Matching powers in a factorization for a well with exponential walls

(a) A particle on the line has H = −d²/dx² + V with V = (1/4)e^(−2x) + e^(−x) − (13/2)e^x + 4e^(2x) (ħ²/2m = 1). E₀ is its lowest energy. Choose the factorization so as to cancel as much of V as possible. Does it give E₀ exactly?
(b) As in (a), with V = e^(−2x) + 2e^(−x) − (13/2)e^x + 4e^(2x).
(c) As in (a), with V = 4e^(−2x) + 4e^(−x) − (13/2)e^x + 4e^(2x).

Bounds are rounded outwards (lower ones down, upper ones up). Gaps and percentages come from the rounded numbers as printed.

(a) Put y = e^(−x) > 0, so that y′ = −y and V = y²/4 + y − 13/(2y) + 4/y².

For real W(x), integrating ‖ψ′ + Wψ‖² by parts gives H = A†A + U, with A = d/dx + W and U = V + W′ − W². As A†A ≥ 0, E₀ ≥ inf U, and a number lies under U if the difference can be written with no negative term. Take W = ay + b + k/y, and cancel the coefficients in U of
  y²: 1/4 − a² = 0, take a = −1/2
  y: −2ab − a + 1 = b + 3/2 = 0, so b = −3/2
  1/y²: 4 − k² = 0, take k = 2

With W = −y/2 − 3/2 + 2/y,
  W′ = y/2 + 2/y and W² = y²/4 + 3y/2 + 1/4 − 6/y + 4/y²
  U = 3/(2y) − 1/4
  y(U + 1/4) = 3/2 ≥ 0
so E₀ ≥ −1/4 = −0.25, though not with equality, as U isn't constant.

It pays to cancel less. For W = 2/y − 3/2,
  W′ = 2/y and W² = 9/4 − 6/y + 4/y²
  U = y²/4 + y − 9/4 + 3/(2y)
  y(U − 1/2) = y³/4 + y² − 11y/4 + 3/2 = (y − 1)²(y/4 + 3/2) ≥ 0
so E₀ ≥ 1/2 = 0.5.

Upper bound. The mean energy of any trial state is at least E₀. Take ψ = φ = y³ e^(−2y), so that ψ′/φ = 2y − 3. Averaging over the normalized φ², ⟨yⁿ⁺¹⟩/⟨yⁿ⟩ = (n + 6)/4, so ⟨1/y²⟩ = 4/5, ⟨1/y⟩ = 4/5, ⟨y⟩ = 3/2 and ⟨y²⟩ = 21/8. Then
  kinetic = ⟨4y² − 12y + 9⟩ = 21/2 − 18 + 9 = 3/2
  potential = ⟨y²/4 + y − 13/(2y) + 4/y²⟩ = 21/32 + 3/2 − 26/5 + 16/5 = 5/32
and E₀ ≤ 3/2 + 5/32 = 53/32 < 1.66.

So 0.50 ≤ E₀ ≤ 1.66, a gap of 47% of the zero-point energy (2.48). Numerically (uncertified) E₀ ≈ 1.232. On the same scale the lower bounds −0.25 and 0.50 miss it by 60% and 30%, and the upper by 17%.

(b) Put y = e^(−x) > 0, so that y′ = −y and V = y² + 2y − 13/(2y) + 4/y².

Take W = ay + b + k/y, and cancel the coefficients in U of
  y²: 1 − a² = 0, take a = −1
  y: −2ab − a + 2 = 2b + 3 = 0, so b = −3/2
  1/y²: 4 − k² = 0, take k = 2

With W = −y − 3/2 + 2/y,
  W′ = y + 2/y and W² = y² + 3y − 7/4 − 6/y + 4/y²
  U = 7/4 + 3/(2y)
  y(U − 7/4) = 3/2 ≥ 0
so E₀ ≥ 7/4 = 1.75, though not with equality, as U isn't constant.

It pays to cancel less. For W = 2/y − 2,
  W′ = 2/y and W² = 4 − 8/y + 4/y²
  U = y² + 2y − 4 + 7/(2y)
  y(U − 62/25) = y³ + 2y² − 162y/25 + 7/2 = y(y − 1)² + 4(y − 187/200)² + 31/10000 ≥ 0
so E₀ ≥ 62/25 = 2.48.

Upper bound. Take ψ = φ = y⁴ e^(−4y), so that ψ′/φ = 4y − 4. Averaging over the normalized φ², ⟨yⁿ⁺¹⟩/⟨yⁿ⟩ = (n + 8)/8, so ⟨1/y²⟩ = 32/21, ⟨1/y⟩ = 8/7, ⟨y⟩ = 1 and ⟨y²⟩ = 9/8. Then
  kinetic = ⟨16y² − 32y + 16⟩ = 18 − 32 + 16 = 2
  potential = ⟨y² + 2y − 13/(2y) + 4/y²⟩ = 9/8 + 2 − 52/7 + 128/21 = 43/24
and E₀ ≤ 2 + 43/24 = 91/24 < 3.80.

So 2.48 ≤ E₀ ≤ 3.80, a gap of 41% of the zero-point energy (3.21). Numerically (uncertified) E₀ ≈ 3.518. On the same scale the lower bounds 1.75 and 2.48 miss it by 55% and 32%, and the upper by 8.8%.

(c) Put y = e^(−x) > 0, so that y′ = −y and V = 4y² + 4y − 13/(2y) + 4/y².

Take W = ay + b + k/y, and cancel the coefficients in U of
  y²: 4 − a² = 0, take a = −2
  y: −2ab − a + 4 = 4b + 6 = 0, so b = −3/2
  1/y²: 4 − k² = 0, take k = 2

With W = −2y − 3/2 + 2/y,
  W′ = 2y + 2/y and W² = 4y² + 6y − 23/4 − 6/y + 4/y²
  U = 23/4 + 3/(2y)
  y(U − 23/4) = 3/2 ≥ 0
so E₀ ≥ 23/4 = 5.75, though not with equality, as U isn't constant.

It pays to cancel less. For W = −2y − 5/4 + 2/y,
  W′ = 2y + 2/y and W² = 4y² + 5y − 103/16 − 5/y + 4/y²
  U = y + 103/16 + 1/(2y)
  y(U − 47/6) = y² − 67y/48 + 1/2 = (y − 67/96)² + 119/9216 ≥ 0
so E₀ ≥ 47/6 > 7.83.

Upper bound. Take ψ = φ = y⁵ e^(−6y), so that ψ′/φ = 6y − 5. Averaging over the normalized φ², ⟨yⁿ⁺¹⟩/⟨yⁿ⟩ = (n + 10)/12, so ⟨1/y²⟩ = 2, ⟨1/y⟩ = 4/3, ⟨y⟩ = 5/6 and ⟨y²⟩ = 55/72. Then
  kinetic = ⟨36y² − 60y + 25⟩ = 55/2 − 50 + 25 = 5/2
  potential = ⟨4y² + 4y − 13/(2y) + 4/y²⟩ = 55/18 + 10/3 − 26/3 + 8 = 103/18
and E₀ ≤ 5/2 + 103/18 = 74/9 < 8.23.

So 7.83 ≤ E₀ ≤ 8.23, a gap of 9.3% of the zero-point energy (4.30). Numerically (uncertified) E₀ ≈ 7.936. On the same scale the lower bounds 5.75 and 7.83 miss it by 51% and 2.5%, and the upper by 6.8%.